5 + 6 unequal charges on the sphere S² with the Riesz repulsion 1/r²

11 classical particles lie on the unit sphere in ℝ³: 5 of kind A with charge q = 1 and 6 of kind B with charge q = 3. A pair at chord distance r has the energy qq′ times 1/r². Enclose the lowest total energy E₀.

Bounds are rounded outwards (lower ones down, upper ones up). Unless stated otherwise, gaps come from the printed bounds, and shares of the gap are rounded so that they add up.

With t = x·y = 1 − r²/2, two unit charges have f(t) = 1/(2 − 2t). The zonal polynomials of S² are P₁ = t, P₂ = (3t² − 1)/2, P₃ = (5t³ − 3t)/2, P₄ = (35t⁴ − 30t² + 3)/8, … By the addition theorem, Σ_ij z_i z_j P_k(t_ij) ≥ 0 for any weights z.

First take z = q. Then any h = Σ c_k P_k ≤ f with c₁, c₂, … ≥ 0 gives E₀ ≥ [529c₀ − 59h(1)]/2, as Σq = 23 and Σq² = 59. That is the Delsarte–Yudin problem for M = 529/59 ≈ 8.966 equal particles. If their low multipoles vanished, a particle's partners would have Σ t^j = M⟨t^j⟩ − 1, with the uniform average ⟨t^j⟩, that is −1, 1.9887, −1, 0.7932, … The best h of degree m touches f at the nodes t of their Gauss or Radau rule, with weights w, and proves 29.5 Σ w f. The table uses the unrounded t and w.
m | t (w) | f(t) | lower bound
1 | −0.126 (7.97) | 0.4442 | 104.3
2 | −1 (1.87), 0.142 (6.1) | 0.2500, 0.5827 | 118.62
3 | −0.691 (3.37), 0.288 (4.6) | 0.2957, 0.7024 | 124.68

A single h touches f at the same t for all pairs, whatever their charges. Instead give pairs of the kinds a and b their own h_ab = c_ab + Σ G_k[a, b] P_k ≤ f. If the matrices G_k are positive semidefinite, each multipole term T_k = ½ Σ_ij q_i q_j G_k[a_i, a_j] P_k(t_ij) is nonnegative, and E is a constant plus Σ_pairs qq′(f − h_ab) + Σ T_k. A certificate of degree 4, checked in interval arithmetic, is
h_AA = 0.82838 + 1.1728 P₁ + 0.9716 P₂ + 0.633 P₃ + 0.2558 P₄
h_AB = 0.76407 + 0.9207 P₁ + 0.6223 P₂ + 0.295 P₃ + 0.0753 P₄
h_BB = 0.6889 + 0.7229 P₁ + 0.3986 P₂ + 0.1375 P₃ + 0.0222 P₄
The G_k pass an exact positivity test, with determinants 0.00013, 2.2×10⁻⁵, 1.3×10⁻⁵, 8.7×10⁻⁶. The constant is qq′c_ab for each pair, less ½q² Σ_k G_k[a, a] for each particle:
E₀ ≥ 10 × 0.82838 + 90 × 0.76407 + 135 × 0.6889 − 2.5 × 3.0332 − 27 × 1.2812 = 127.8762.

Semidefinite programs give the best certificates. The middle columns are the dual optimum's nearest shell with at least 0.05 partners, as t (partners), and are uncertified.
degree | A around A | A around B | B around B | lower bound | seconds
1 | 0.02 (4) | −0.072 (5) | −0.171 (5) | 104.7 | 0.09
2 | 0.352 (3.8) | 0.222 (3.51) | 0.067 (4.02) | 119.49 | 0.1
4 | 0.652 (1.38) | 0.438 (2.62) | 0.163 (3.16) | 127.882 | 0.2
5 | 0.647 (0.75) | 0.446 (2.91) | 0.166 (2.88) | 128.000 | 0.2
9 | 0.617 (0.61) | 0.448 (2.99) | 0.202 (2.48) | 128.199 | 0.3
16 | 0.618 (0.61) | 0.448 (2.98) | 0.201 (2.49) | 128.199 | 0.8

The best of 800 numerical descents (point group C2) has its nearest pairs in these ranges (up to four in a row).
pairs | t (partners) | energy of all such pairs
A around A | 0.68 to 0.66 (1.6), 0.1 (0.8), −0.06 (0.4), −0.52 (0.8) | 8.5633
A around B | 0.5 to 0.44 (1.67), 0.38 (0.33), 0.29 (0.33), −0.29 (0.33) | 53.0504
B around B | 0.25 to 0.13 (3), −0.52 to −0.53 (1), −0.83 to −0.88 (1) | 67.0005
So 128.199 ≤ E₀ ≤ 128.615. Relative to the upper bound, the gap is 3.1% with a single h of degree 3, and with matrices 19% at degree 1, 7.1% at 2, 0.57% at 4, 0.48% at 5, 0.32% at 9 and 0.32% at 16.

From unrounded values, the last gap comes from f − h on AB pairs (23%), T₁ (19%), f − h on AA pairs (14%), T₅ (9%) and other terms, each no larger (35% in all). In the degree-16 certificate, the top eigenvectors of G₁, G₂, …, times the charges, weight a B 2.3, 1.87, 1.33, 0.67, −0.17, −1.19 times as much as an A, against the charge ratio 3.